Replacing the long-range repulsion in a 12-dot piece of the triangular lattice by a short-range lower bound

The dots, with one orbital each, lie on a triangular grid:

 1   2       3
   4   5   6   7   8
         9      10
      11  12

The 17 nearest-neighbour bonds are 1–2, 4–5–6–7–8, 11–12, 1–4, 2–4, 2–5, 3–6, 3–7, 5–9, 6–9, 7–10, 8–10, 9–11 and 9–12. The Hamiltonian is H = −t Σ hᵢⱼ + U Σ nᵢ↑nᵢ↓ + Σ Vᵢⱼnᵢnⱼ, where hᵢⱼ = Σσ (c†ᵢσ cⱼσ + h.c.) hops along a bond. Here t = 1 and U = 20, so energies are in units of t. The last sum has each pair of dots once. At r spacings apart, Vᵢⱼ is 4/r rounded to 0.01.

E₀ is the lowest energy of this finite extended Hubbard model with four electrons. How much of the repulsion can a short-range model keep, while staying below it as an operator?

Bounds are rounded outwards (lower ones down, upper ones up), and the uniform repulsion W is rounded down. Errors come from the printed numbers.

Up to one-body terms the repulsion is ½Σᵢⱼ Vᵢⱼnᵢnⱼ, with Vᵢᵢ = U. Some of its rows are:
dot 1: 20.00, 4.00, 1.33, 4.00, 2.31, 1.51, 1.11, 0.87, 1.51, 0.92, 1.33, 1.11
dot 2: 4.00, 20.00, 2.00, 4.00, 4.00, 2.31, 1.51, 1.11, 2.00, 1.15, 1.51, 1.33
dot 3: 1.33, 2.00, 20.00, 1.51, 2.31, 4.00, 4.00, 2.31, 2.00, 2.00, 1.33, 1.51
dot 4: 4.00, 4.00, 1.51, 20.00, 4.00, 2.00, 1.33, 1.00, 2.31, 1.11, 2.00, 1.51
dot 5: 2.31, 4.00, 2.31, 4.00, 20.00, 4.00, 2.00, 1.33, 4.00, 1.51, 2.31, 2.00
dot 6: 1.51, 2.31, 4.00, 2.00, 4.00, 20.00, 4.00, 2.00, 4.00, 2.31, 2.00, 2.31

Put xᵢ = nᵢ − ρᵢ, with ρ = (0.46, 0.26, 0.39, 0.26, 0.14, 0.3, 0.27, 0.53, 0.21, 0.35, 0.48, 0.35) rounded from the density of H's numerical ground state, so that Σxᵢ = 0; all eigenvalues below are on such neutral vectors. If V − W is positive semidefinite on them, dropping ½x·(V − W)x can only lower the energy. This is Onsager's argument, and it leaves the repulsion W and a one-body potential. The simpler model's ground state, tried in the full H, also gives an upper bound. A uniform on-site W can be as large as V's least eigenvalue, 14.589, whose charge pattern is (0.28, −0.29, 0.04, −0.32, 0.65, −0.41, 0.30, −0.11, −0.18, −0.06, 0.02, 0.09). With W = 14.58, the dropped term's mean in H's numerical ground state is spread over V's eigenvectors as follows.

eigenvalue v | ⟨x²⟩ along it | ½(v − 14.58)⟨x²⟩
14.589 | 0.2382 | 0.001
14.791 | 0.2620 | 0.028
15.240 | 0.2817 | 0.093
15.676 | 0.3908 | 0.214
15.887 | 0.3318 | 0.217
16.059 | 0.2861 | 0.212
16.346 | 0.3596 | 0.318
17.642 | 0.2010 | 0.308
20.214 | 0.1062 | 0.299
22.739 | 0.0376 | 0.153
25.695 | 0.0397 | 0.221

A small semidefinite program then chooses, for each of three ranges, a W that is positive semidefinite on neutral vectors and makes that mean nearly least, and V − W ⪰ 0 is checked exactly after rounding. The longest-ranged W is not shown. The table has each entry where some W isn't 0.

dot or pair | V | W on-site | W up to one bond
1 | 20.00 | 15.20 | 18.40
2 | 20.00 | 15.66 | 17.67
3 | 20.00 | 15.74 | 17.15
4 | 20.00 | 15.41 | 17.44
5 | 20.00 | 13.14 | 16.32
6 | 20.00 | 14.37 | 16.73
7 | 20.00 | 14.91 | 17.36
8 | 20.00 | 15.80 | 17.45
9 | 20.00 | 14.65 | 16.59
10 | 20.00 | 15.33 | 17.22
11 | 20.00 | 15.89 | 18.10
12 | 20.00 | 15.60 | 17.58
1–2 | 4.00 | 0 | 2.30
1–4 | 4.00 | 0 | 2.10
2–4 | 4.00 | 0 | 1.90
2–5 | 4.00 | 0 | 1.13
3–6 | 4.00 | 0 | 1.34
3–7 | 4.00 | 0 | 1.55
4–5 | 4.00 | 0 | 1.11
5–6 | 4.00 | 0 | 1.09
5–9 | 4.00 | 0 | 1.03
6–7 | 4.00 | 0 | 1.41
6–9 | 4.00 | 0 | 1.03
7–8 | 4.00 | 0 | 1.71
7–10 | 4.00 | 0 | 1.63
8–10 | 4.00 | 0 | 1.70
9–11 | 4.00 | 0 | 1.63
9–12 | 4.00 | 0 | 1.60
11–12 | 4.00 | 0 | 2.22

Each interacting model's energy is certified by Cholesky factorization in every spin sector, in about 2.8 s. The best determinant found, with Sᶻ = 2, gives 2.410, which is 0.309 above the last row's upper bound. Errors are measured from that bound, as shares of this correlation energy.

W | largest eigenvalue of V − W | dropped term's mean in H's state | Σ⟨nᵢ↑nᵢ↓⟩ in the simpler model | E₀ ≥ | E₀ ≤ | lower bound's error
none (Hartree) | 25.70 | 20.541 | 0.65 | −25.495 | 18.794 | 8931%
uniform on-site | 11.12 | 2.064 | 0.03 | −0.577 | 3.113 | 867%
on-site | 10.49 | 1.217 | 0.02 | 0.226 | 3.045 | 607%
up to one bond | 4.40 | 0.489 | 0.01 | 1.568 | 2.159 | 172%
up to two bonds | 2.57 | 0.274 | 0.01 | 1.817 | 2.110 | 92%
all of V | 0.00 | 0.000 | 0.01 | 2.100 | 2.101 | –

A lower bound loses the dropped mean plus whatever the simpler model gains by relaxing: in the row “on-site”, 1.217 + 0.658 = 1.875. Cutting V off in the fluctuations x, while keeping the one-body potential, isn't safe. Taking U alone or U and the bonds' Vᵢⱼ as W leaves least eigenvalues of −5.41 and −6.03 in V − W, and gives energies of about 6.514 and 2.201, both above E₀. The uniform model's lowest state is a singlet, while the full model's is a triplet.